Two biased qubits with XY exchange, and one mode with transverse coupling

With Pauli matrices X, Y, Z and an untruncated oscillator a, in units of a's quantum,
H = 0.25(X₁ + X₂) − 0.25(X₁X₂ + Y₁Y₂) + a†a + (X₁ − X₂)(a + a†).
Bound the ground energy E from below, by sums of squares and by constraints on the ground state's moments.

Bounds are rounded outwards (lower ones down, upper ones up). Gaps and percentages come from the printed numbers, unless stated otherwise.

H is real and commutes with X₁X₂ and the relabelling (2 → 1, 1 → 2, a → −a). A Ritz state with up to 20 quanta gives E ≤ −3.75427, which is S ≈ 2.95 below the uncoupled level at −0.809. Dropping the square A†A with A = X₁ − X₂ + a leaves −2 + 0.25(X₁ + X₂) + 1.75X₁X₂ − 0.25Y₁Y₂, so E ≥ −4.0000, a gap of 0.083 S.

Any other squares A†A may be dropped too, if what remains acts on the qubits alone. Letting A combine a, a† and qubit operators of the same symmetry gives −3.8117, closing 77% of that gap. Further terms in A, the best pair first, with the runners-up in brackets:
Y₁Y₂a and Y₁Y₂a†: −3.7695, 94% closed (in their place, the pair with Z₁Z₂a would reach about −3.7695 and that with (X₁a + X₂a) −3.8117).

Rounded, such a certificate is H = R + Σ Qᵢⱼvᵢ†vⱼ, with Q positive semidefinite and given by its lower triangle:
v = (X₁ − X₂, i(Y₁Z₂ − Z₁Y₂), a, a†, Y₁Y₂a, Y₁Y₂a†),
Q = [0.504; 0.033, 0.504; 0.492, 0.008, 0.492; 0.008, 0.008, 0, 0.008; 0.008, 0.492, −0.007, 0, 0.492; 0.008, 0.008, 0, 0.007, 0, 0.008].
Expanding reproduces H's terms with oscillators, here up to adjoints and relabelling:
X₁a: 0.492 + 0.008 + 0.492 + 0.008 = 1
a†a: 0.492 + 0.008 + 0.492 + 0.008 = 1
iY₁Z₂a: −0.008 + 0.008 − 0.008 + 0.008 = 0
Y₁Y₂a†a: −2·0.007 + 2·0.007 = 0
What remains is R = −2.032 + 0.25(X₁ + X₂) + 1.766X₁X₂ − 0.132(Y₁Y₂ − Z₁Z₂), whose lowest eigenvalue gives E ≥ −3.798. This short version closes 82% of the first gap.

Allowing every A that is linear in the oscillator is the same as minimizing ⟨H⟩ over moments of degree 2 with all ⟨A†A⟩ ≥ 0, and gives −3.7695. An eigenstate also has ⟨[H, O]⟩ = 0, which that optimum violates. For example, with shares from unrounded bounds:
[H, X₁a] = −1 + X₁X₂ − X₁a + 0.5iZ₁Y₂a has the mean 0.053. Imposed alone, it closes 19% of what is left.
[H, iY₁Z₂a] = −Y₁Y₂ − Z₁Z₂ + 0.5X₂a + 0.5(Y₁Y₂a − Z₁Z₂a) − iY₁Z₂a − 2(Y₁Y₂a² + Y₁Y₂a†a + Z₁Z₂a² + Z₁Z₂a†a) has the mean −0.053. Imposed alone, it closes under 1% of what is left.
A ground state has ⟨O†[H, O]⟩ ≥ 0 as well, since O cannot lower its energy. One case limits the fourth moment:
O = a²: ⟨2(X₁a†²a − X₂a†²a) + 2a†²a²⟩ ≤ 0.

In the table O runs over the products whose commutator fits the degree, and ⟨Oᵢ†[H, Oⱼ]⟩ is a positive matrix. A row keeps the bound from a subset of its constraints if that came out higher.
constraints | moments | lower bound | gap/S | time
degree 2: squares | 17 | −3.7695 | 0.0052 | 10 ms
and [H, O] | 17 | −3.7586 | 0.0015 | 10 ms
and O†[H, O] | 17 | −3.7586 | 0.0015 | 40 ms
degree 4: squares alone | 38 | −3.7695 | 0.0052 | 40 ms
and O†[H, O] for O = a² | 38 | −3.7565 | 7.6e-4 | 30 ms
and [H, O] | 38 | −3.75514 | 2.9e-4 | 30 ms
and O†[H, O] | 38 | −3.75514* | 2.9e-4 | 80 ms
*Proved, but the solver was too inaccurate to tell whether these constraints give more.
Squares of degree 4 alone gain nothing, as their quartic terms cannot cancel. The solver's residuals are bounded with the ground state's ‖aᵏψ‖ ≤ 2ᵏ, which follows from taking those powers for O. Maximizing ⟨H⟩ under the last row's constraints gives E ≤ −3.7525 with no trial state.

With ⟨H⟩ held below the Ritz bound, the sixth row encloses these moments of the equal mixture of ground states:
moment | first row's optimum (uncertified) | proved
⟨X₁⟩ | within 1e-4 of 0 | [−0.0003, 0.0002]
⟨X₁X₂⟩ | −1.000 | [−1.0000, −0.9994]
⟨Y₁Y₂⟩ | 0.093 | [0.033, 0.042]
⟨X₁a⟩ | −1.990 | [−1.998, −1.990]
⟨a²⟩ | 3.981 | [3.98, 4.00]
⟨a†a⟩ | 3.965 | [3.96, 4.00]